Levels of a power-law potential, bounded by its classical partition function

In the continuum in three dimensions, H = −∇² + V(r) (ħ = 1, mass ½), with V(r) = r^(7/2). Bound the lowest level E for ℓ = 0, 1, 2, 3, 5, 7 and 10, from integrals of the Boltzmann factor e^(−tV). Errors, in brackets, are relative to the kinetic energy.

Bounds are rounded outwards (lower ones down, upper ones up). Errors come from the printed numbers, unless stated otherwise.

Dividing out r^ℓ makes each of these levels a ground state in D = 3 + 2ℓ dimensions. There the classical partition function is Z = cJ/t^(D/2), with J = ∫r^(D−1) e^(−tV) dr and c = 2^(1−D)/Γ(D/2). Golden–Thompson gives e^(−tE) ≤ Z for every t (Symanzik's bound). One can instead bound the kinetic energy by the density's entropy (log-Sobolev), and then use Gibbs' variational principle. That raises the bound to E ≥ (D ln(e/2) − ln Z)/t, which is exact for an oscillator. For comparison, Hardy's inequality gives E ≥ min[V + 0.25(D − 2)²/r²]. From above, ψ = e^(−tV/2) has the energy ⟨V⟩ + 0.25t²⟨V′²⟩, where V′ = 3.5r^(5/2). Integrals are enclosed in interval arithmetic, and errors are measured from the middle of a validated node count's interval.

For ℓ = 0, D = 3, c = 1/(2√π), J = 2Γ(6/7)/(7t^(6/7)) and 3.6343 < E < 3.6344, with a kinetic energy near 2.31.
- Hardy's inequality gives the minimum of V + 0.25/r², at r ≈ 0.70, so E ≥ 0.79 (123%).
- Symanzik, at t = 0.97: J ≈ 0.3243 and ln Z ≈ −2.346, so E ≥ 2.41 (53%).
- Log-Sobolev, at t = 0.66: J ≈ 0.45110, so tE is at least about 0.9206 + 1.4383, and E ≥ 3.574 (2.6%). Numerically, Gibbs' step causes 72% of the unrounded error.
- The trial state, at t = 0.62: ⟨V⟩ ≈ 1.382 and ⟨V′²⟩ ≈ 25.370, so E ≤ 3.83 (8.5%).

The log-Sobolev bound in the other sectors:
ℓ | c | t | J | ln Z | lower
1 | 1/(12√π) | 0.6 | 0.52521 | −2.4242 | 6.597 (1.9%)
2 | 1/(120√π) | 0.55 | 0.94451 | −3.3245 | 9.949 (1.5%)
3 | 1/(1680√π) | 0.52 | 2.149 | −4.291 | 13.56 (1.2%)
5 | 1/(665280√π) | 0.48 | 18.51 | −6.291 | 21.41 (0.93%)
7 | 1/(518918400√π) | 0.45 | 267.97 | −8.2614 | 29.95 (0.70%)
10 | 1/(28158588057600√π) | 0.41 | 32770 | −10.891 | 43.77 (0.55%)

The other two lower bounds, the trial state's upper bound, and the true level with its uncertified kinetic energy:
ℓ | Hardy | Symanzik | trial state | E between | ⟨T⟩
1 | 3.22 (81%) | 4.46 (52%) | 6.92 (5.7%) | 6.6771 and 6.6772 | 4.25
2 | 6.18 (60%) | 6.73 (52%) | 10.33 (4.5%) | 10.0432 and 10.0433 | 6.39
3 | 9.48 (48%) | 9.17 (52%) | 13.98 (3.6%) | 13.667 and 13.668 | 8.70
5 | 16.8 (35%) | 14.4 (52%) | 21.90 (2.6%) | 21.537 and 21.538 | 13.7
7 | 25.0 (27%) | 20.2 (52%) | 30.48 (2.1%) | 30.084 and 30.085 | 19.1
10 | 38.4 (20%) | 29.6 (51%) | 44.36 (1.6%) | 43.923 and 43.924 | 28.0

Hardy beats Symanzik for ℓ = 3, 5, 7 and 10, but never beats log-Sobolev here.